A band-filling lower bound for the Kondo lattice model on the diamond lattice at n = 1

Spin-½ electrons move on an infinite three-dimensional lattice with sites A and B in each cell. Each site i also has a localized spin ½, labelled i′. Each cell's bonds, with the far end's cell offset in brackets, are A–B, B–A(1,0,0), B–A(0,1,0), B–A(0,0,1). Each site has four bonds.

  H = −Σ_bonds t T_ij + Σ_sites J_K S_i·S_i′,

with T_ij = Σ_σ (c†_iσ c_jσ + h.c.), n_i = n_i↑ + n_i↓ and S_i the spin at i. Here t = 1 and J_K = 3. There is n = 1 electron per site, and e is the ground-state energy per site. How well does Pauli's principle for composite fermions bound e?

Bounds are rounded outwards (lower ones down, upper ones up). Gaps and percentages come from the printed numbers.

All sites are equivalent, so a ground state averaged over lattice symmetries and spin rotations has ⟨n_iσ⟩ = 1/2. Let F_i = (S_i′·σ)c_i, with σ the Pauli matrices, and y = S_i·S_i′. Summed over spin, c†F = 2y and F†F = (3/4)n_i − 2y. The mean anticommutators are 1 for c and 3/4 − 2⟨y⟩ for F, with no cross term, and ⟨y⟩ ≥ −3/4 makes the latter at most 9/4. For any μ and λ, H − (μ − 3λ/4)N is a quadratic form in (c, F), and each level ε of the hopping matrix gives it the block [[ε − μ, 0.75 + λ/2], [0.75 + λ/2, λ]]. Since 0 ≤ A†A ≤ {A, A†} for any sum A of these operators, the matching block of occupations lies between 0 and diag(1, 9/4). Its least energy f is the sum of the negative eigenvalues of that diagonal matrix times the form's block. They solve E² − τE + D = 0, with τ the product's trace and D its determinant. With both spins,
  e ≥ μ − 0.75λ + 2 avg f(ε),
where avg is the mean over the levels.

At wave vector k the levels solve ε² − 4 − 2 cos k₁ − 2 cos k₂ − 2 cos k₃ − 2 cos(k₁ − k₃) − 2 cos(k₁ − k₂) − 2 cos(k₂ − k₃) = 0. Let w sum the products of t over the walks of j steps from A to each site. By j:
    1: 1 on B(−1,0,0), B(0,−1,0), B(0,0,−1), B. Σw² = 4.
    2: 4 on A; 1 on A(−1,0,0), A(−1,0,1), A(−1,1,0), A(0,−1,0), A(0,−1,1), A(0,0,−1), A(0,0,1), A(0,1,−1), A(0,1,0), A(1,−1,0), A(1,0,−1), A(1,0,0). Σw² = 28.
    3: 7 on 4 sites; 2 on 12 sites; 1 on 12 sites. Σw² = 256.
    4: 28 on A; 12 on 12 sites; 4 on 6 sites; 2 on 24 sites; 1 on 12 sites. Σw² = 2716.
    5: 64 on 4 sites; 30 on 12 sites; 17 on 12 sites; 6 on 16 sites; 3 on 24 sites; 2 on 12 sites; 1 on 12 sites. Σw² = 31504.
    6: 256 on A; 141 on 12 sites; 72 on 6 sites; 42 on 24 sites; 24 on 12 sites; 9 on 24 sites; 6 on 8 sites; 3 on 48 sites; 1 on 12 sites. Σw² = 387136.
The moment M_j = avg ε^j is (−1)^j w at the start, and M_2j = Σw². So M_2 = 4, M_4 = 28, M_6 = 256 and M_8 = 2716, and odd ones vanish.

A site's |t| add up to 4, so x = ε/4 lies in [−1, 1], and any polynomial p(x) ≤ f there gives a bound. It suffices that p ≤ 0, p ≤ τ and p² − τp + D ≥ 0, which exact root isolation confirms. The mean of x^j is M_j/4^j, shown rounded where it is long.
  μ = −0.5, λ = 0.2: τ = ε + 0.95, D = 0.45ε − 1.400625, p = −1.234x² + 1.969x − 0.838, and −0.65 + 2(−0.838 − 1.234 × 0.25) gives e ≥ −2.9430.
  μ = −0.4, λ = 0.2: τ = ε + 0.85, D = 0.45ε − 1.445625, p = 0.287x⁴ − 0.06x³ − 1.408x² + 2.044x − 0.864, and −0.55 + 2(−0.864 − 1.408 × 0.25 + 0.287 × 0.10938) gives e ≥ −2.9193.
  μ = −0.4, λ = 0.2: τ = ε + 0.85, D = 0.45ε − 1.445625, p = −0.375x⁶ − 0.041x⁵ + 0.758x⁴ − 0.004x³ − 1.545x² + 2.036x − 0.852, and −0.55 + 2(−0.852 − 1.545 × 0.25 + 0.758 × 0.10938 − 0.375 × 0.0625) gives e ≥ −2.9076.
For the last, with each entry rounded from its exact value:
ε | τ | D | roots | f | p
−4 | −3.150 | −3.246 | −3.968, 0.818 | −3.968 | −4.005
−3 | −2.150 | −2.796 | −3.063, 0.913 | −3.063 | −3.064
−2 | −1.150 | −2.346 | −2.211, 1.061 | −2.211 | −2.213
−1 | −0.150 | −1.896 | −1.454, 1.304 | −1.454 | −1.455
0 | 0.850 | −1.446 | −0.850, 1.700 | −0.850 | −0.852
1 | 1.850 | −0.996 | −0.436, 2.286 | −0.436 | −0.437
2 | 2.850 | −0.546 | −0.180, 3.030 | −0.180 | −0.181
3 | 3.850 | −0.096 | −0.025, 3.875 | −0.025 | −0.032
4 | 4.850 | 0.354 | 0.074, 4.776 | 0 | −0.023

Upper bounds come from trial states. Uncorrelated sites, filled at random so as to minimize just the on-site terms, have energy −2.25. A Fermi sea among frozen local spins (hardly any net spin) gives e ≤ −1.9869. Separate rods holding 5/8 of the bonds, in matrix-product states of bond dimension 120, give e ≤ −2.5358. A gap is the distance from a lower bound to −2.5358, relative to the energy −2.25 + 2.5358 = 0.2858 gained over the uncorrelated sites.

Higher degrees use longer walks:
highest degree allowed | μ | λ | lower bound | gap | seconds
2 | −0.5 | 0.2 | −2.9430 | 142% | 0.2
4 | −0.4 | 0.2 | −2.9193 | 134% | 0.1
6 | −0.4 | 0.2 | −2.9076 | 130% | 0.2
8 | −0.41 | 0.21 | −2.9043 | 129% | 0.2
12 | −0.42 | 0.22 | −2.9032 | 129% | 0.3
16 | −0.43 | 0.23 | −2.9025 | 128% | 0.4
24 | −0.44 | 0.23 | −2.9020 | 128% | 0.7

Bounding the two parts of H separately gives −1.8029 for the free band (at degree 24) and −2.25 for the on-site term, or −4.0529 together, a gap of 531%. The table's last row closes 76% of that. With λ = 0, which leaves out the identity for F†F, degree 24 gives −2.9614 in place of −2.9020.

Anderson's bound instead spreads one cell of H over equivalent terms of an operator h on the sites A000 B000 A001 A010, numbered from 1, and takes its lowest level over all particle numbers. Sites are named by position, so B100 is site B of cell (1,0,0). The best weights round to
  h = −4(T_12 + T_23 + T_24)/3 + 0.06(S_1·S_1′ + S_3·S_3′ + S_4·S_4′)/3 + 5.94 S_2·S_2′.
With 0, 1, 2, … electrons the lowest levels are about 0.00, −5.44, −5.894, −5.906, −5.917, −5.906, −5.894, −5.44, 0.00. The proved minimum gives e ≥ −5.9172/2 = −2.9586.
Below, J_K varies, and new upper bounds are from mean-field states or uncorrelated sites.
J_K | separate parts | degree 24 | cluster | upper bound
0.75 | −2.3654 | −1.8983 | −2.3365 | −1.8121
1.5 | −2.9279 | −2.1461 | −2.4378 | −1.8512
3 | −4.0529 | −2.9020 | −2.9586 | −2.5358
6 | −6.3029 | −4.8460 | −4.8132 | −4.5000
12 | −10.8029 | −9.1663 | −9.1499 | −9.0000
The cluster beats the degree-24 bound at J_K = 6 and 12.

Result: −2.9020 ≤ e ≤ −2.5358, a gap of 128%. The lower bound comes from band filling at degree 24, by a separate certificate that is not shown.